Four strictly correlated electrons in a row of three model atoms

On a continuous line, the density ρ is a sum of normalized peaks, with weights 1.75 for exp(−2|x|), 1.25 for exp(−|x − 4|) and 1 for exp(−1.5|x − 10|). Pairs at distance d repel with w = exp(−d/5)/d. V is the least mean repulsion of any plan, a joint distribution of the four positions with density ρ.

Bounds on the repulsion are rounded outwards (lower ones down, upper ones up), but the terms of a sum to the nearest. Gaps come from the printed numbers.

Let N(x) be the mean number to the left of x. For falling, convex w, Seidl's plan is optimal (Colombo, De Pascale and Di Marino): draw t uniformly from (0, 1), and put the electrons where N(x) = t, t + 1, t + 2 and t + 3. It keeps the count in every interval as steady as whole numbers allow. Here the electrons' territories meet at x = 0.07, 3.09 and 7.69.

To bound its energy, cut t into K equal slices. Since w is convex, a pair's mean repulsion in a slice is at least w at its mean distance (Jensen), and at most the chord of w there, drawn across all distances that the positions' ranges allow (w at the least, if they are unbounded). For K = 5, with the chords from unrounded positions:
t | ranges of the positions | mean positions | repulsion ≥ | ≤
0 to 0.2 | −∞ to −0.75, 0.07 to 0.22, 3.09 to 3.67, 7.69 to 9.40 | −1.265, 0.140, 3.409, 8.838 | 0.53739 + 0.08401 + 0.01312 + 0.15909 + 0.02019 + 0.06219 ≥ 0.875 | 1.432
0.2 to 0.4 | −0.75 to −0.40, 0.22 to 0.43, 3.67 to 4.04, 9.40 to 9.85 | −0.556, 0.319, 3.867, 9.652 | 0.95938 + 0.09335 + 0.01272 + 0.13862 + 0.01657 + 0.05435 ≥ 1.274 | 1.402
0.4 to 0.6 | −0.40 to −0.20, 0.43 to 0.80, 4.04 to 4.45, 9.85 to 10.15 | −0.292, 0.597, 4.230, 10.002 | 0.9416 + 0.0895 + 0.0124 + 0.1331 + 0.0162 + 0.0546 ≥ 1.247 | 1.374
0.6 to 0.8 | −0.20 to −0.05, 0.80 to 1.84, 4.45 to 5.14, 10.15 to 10.61 | −0.121, 1.213, 4.753, 10.356 | 0.5741 + 0.0774 + 0.0117 + 0.1392 + 0.0176 + 0.0582 ≥ 0.878 | 1.045
0.8 to 1 | −0.05 to 0.07, 1.84 to 3.09, 5.14 to 7.69, 10.61 to ∞ | 0.01, 2.56, 6.01, 11.28 | 0.2355 + 0.0502 + 0.0093 + 0.1454 + 0.0200 + 0.0661 ≥ 0.526 | 0.780

Averaging over the slices, with the last upper bound standing for V in gap/V:
K | V ≥ | V ≤ | gap/V | time
1 | 0.842 | no bound | – | 0.01 s
2 | 0.884 | 2.471 | 162% | 0.02 s
5 | 0.9600 | 1.2066 | 25% | 0.03 s
20 | 0.9796 | 1.0007 | 2.1% | 0.1 s
100 | 0.98167 | 0.98325 | 0.16% | 0.5 s
500 | 0.981852 | 0.982010 | 0.016% | 3 s

The dual certificate is the Kantorovich potential u, whose slope at x is the leftward force from the other electrons when one is at x. With u(−∞) = 0, uncertified and from unrounded positions:
x | ρ | N(x) | the others | u′ | u
−2 | 0.034 | 0.018 | 0.1, 3.2, 8.1 | 0.247 | 0.404
−1 | 0.24 | 0.123 | 0.2, 3.5, 9.1 | 0.774 | 0.848
0 | 1.8 | 0.886 | 2.5, 5.7, 11.0 | 0.167 | 1.914
1 | 0.27 | 1.663 | −0.1, 4.6, 10.3 | −0.674 | 0.990
2 | 0.12 | 1.819 | 0.0, 5.2, 10.7 | −0.136 | 0.650
3 | 0.23 | 1.978 | 0.1, 7.1, 12.1 | −0.048 | 0.585
4 | 0.63 | 2.375 | −0.4, 0.4, 9.8 | −0.084 | 0.498
5 | 0.23 | 2.770 | −0.1, 1.6, 10.5 | −0.079 | 0.420
6 | 0.086 | 2.917 | 0.0, 2.7, 11.2 | −0.071 | 0.339
7 | 0.039 | 2.974 | 0.1, 3.0, 12.0 | −0.033 | 0.288
8 | 0.049 | 3.013 | −2.1, 0.1, 3.1 | −0.044 | 0.255
9 | 0.17 | 3.107 | −1.1, 0.1, 3.4 | −0.032 | 0.217
10 | 0.75 | 3.498 | −0.3, 0.6, 4.2 | −0.029 | 0.187
11 | 0.17 | 3.888 | 0.0, 2.5, 5.7 | −0.035 | 0.155
12 | 0.038 | 3.975 | 0.1, 3.0, 7.0 | −0.037 | 0.118

Moving the peaks, with their shapes fixed (K = 200):
centres | V ≥ | V ≤
0, 2, 5 | 1.81096 | 1.81177
0, 3, 7.5 | 1.25625 | 1.25692
0, 6, 15 | 0.75287 | 0.75339
0, 8, 20 | 0.67258 | 0.67314